Quenched free energy of a disordered antiferromagnetic Ising chain in a field

Ising spins ± sit on an infinite chain. A step adds a spin, with weight x if it differs from the last one, times u if it is +. Steps are independently of type A with x = 2 or B with x = 3, with probabilities 3/4 and 1/4, and u = 2 throughout. Bound γ = lim ⟨ln Z⟩/N = −βf per step.

Bounds are rounded outwards (lower ones down, upper ones up), as are the least and greatest ratios below. Gaps come from the printed numbers.

The state is the last spin, + or −. From the old state (row) to the new (column), the transfer matrices are A = [2 2; 4 1] and B = [2 3; 6 1].

By Jensen, averaging Z itself bounds γ from above: (3/4)A + (1/4)B = [8 9; 18 4]/4 has the characteristic polynomial 8λ² − 24λ − 65 and top eigenvalue (6 + √166)/4 ≈ 4.7210, so γ ≤ 1.5521. Multiplying each type's matrix by some c > 0 only adds ⟨ln c⟩ to γ, but can improve this annealed bound (Morita). Annealing shifts the types' frequencies to 0.695 and 0.305, and c = (4, 3) counters that. It gives [30 33; 66 15]/4, with eigenvalue (45 + 3√993)/8 ≈ 17.4420, and subtracting (3/4) ln 4 + (1/4) ln 3 leaves γ ≤ 1.5446. Such weights on runs of 2, 3 and 4 steps give 1.5444948, 1.5444948 and 1.5444948. From below, ln Z is convex in the entries' logarithms, so each entry may be replaced by its geometric mean: [2 2.2134; 4.4267 1] has eigenvalue 4.6699, and γ ≥ 1.5411.

End the product of matrices with the column e = (3, 4), which doesn't change γ. A step M after the k steps W multiplies Z by a weighted mean of the ratios of WMe's components to We's, whatever came earlier. So the mean logarithms of the least and greatest ratio bound γ.
k = 0: Ae = (14, 16): 4 to 14/3; Be = (18, 22): 11/2 to 6. So (3/4) ln 4 + (1/4) ln(11/2) ≤ γ ≤ (3/4) ln(14/3) + (1/4) ln 6, or 1.465 ≤ γ ≤ 1.604.
k = 1: AAe = (60, 72): 30/7 to 9/2; ABe = (80, 94): 40/7 to 47/8; BAe = (76, 100): 38/9 to 50/11; BBe = (102, 130): 17/3 to 65/11. So (9/16) ln(30/7) + (3/16) ln(40/7) + (3/16) ln(38/9) + (1/16) ln(17/3) ≤ γ ≤ (9/16) ln(9/2) + (3/16) ln(47/8) + (3/16) ln(50/11) + (1/16) ln(65/11), or 1.523 ≤ γ ≤ 1.573.
k = 2: AAAe = (264, 312): 13/3 to 22/5; AABe = (348, 414): 23/4 to 29/5; ABAe = (352, 404): 202/47 to 22/5; ABBe = (464, 538): 269/47 to 29/5; BAAe = (336, 432): 108/25 to 84/19; BABe = (442, 574): 287/50 to 221/38; BBAe = (452, 556): 278/65 to 226/51; BBBe = (594, 742): 371/65 to 99/17. So 1.534 ≤ γ ≤ 1.552.
k = 3: AAAAe = (1152, 1368): 48/11 to 57/13; AAABe = (1524, 1806): 127/22 to 301/52; AABAe = (1512, 1812): 126/29 to 302/69; AABBe = (2004, 2394): 167/29 to 133/23; ABAAe = (1536, 1776): 48/11 to 444/101; ABABe = (2032, 2342): 127/22 to 5.798; ABBAe = (2016, 2364): 126/29 to 4.395; ABBBe = (2672, 3118): 167/29 to 5.796; BAAAe = (1464, 1896): 61/14 to 79/18; BAABe = (1938, 2502): 323/56 to 139/24; BABAe = (1916, 2516): 958/221 to 4.384; BABBe = (2542, 3322): 5.751 to 5.788; BBAAe = (1968, 2448): 492/113 to 612/139; BBABe = (2606, 3226): 5.765 to 5.803; BBBAe = (2572, 3268): 4.329 to 4.405; BBBBe = (3414, 4306): 569/99 to 5.804. The unrounded ratios give 1.5418 ≤ γ ≤ 1.5481.

Gaps are relative to the plain annealed bound's excess over the last row's midpoint, 0.0076.
k | sequences | γ ≥ | γ ≤ | gap | time
3 | 16 | 1.5418 | 1.5481 | 83% | <0.01 s
4 | 32 | 1.5432 | 1.5455 | 30% | <0.01 s
5 | 64 | 1.54416 | 1.54495 | 10% | <0.01 s
6 | 128 | 1.54433 | 1.54462 | 3.8% | <0.01 s
7 | 256 | 1.544452 | 1.544553 | 1.3% | <0.01 s
8 | 512 | 1.544474 | 1.544510 | 0.47% | <0.01 s
10 | 2,048 | 1.5444921 | 1.5444967 | 0.061% | 0.01 s
12 | 8,192 | 1.54449441 | 1.54449498 | 0.0075% | 0.05 s

The periodic chain AABA = [288 162; 336 201] grows at 1.5444 per step, below γ. Long pure stretches, with eigenvalues (3 + √33)/2 and (3 + √73)/2, give 1.5447, above γ.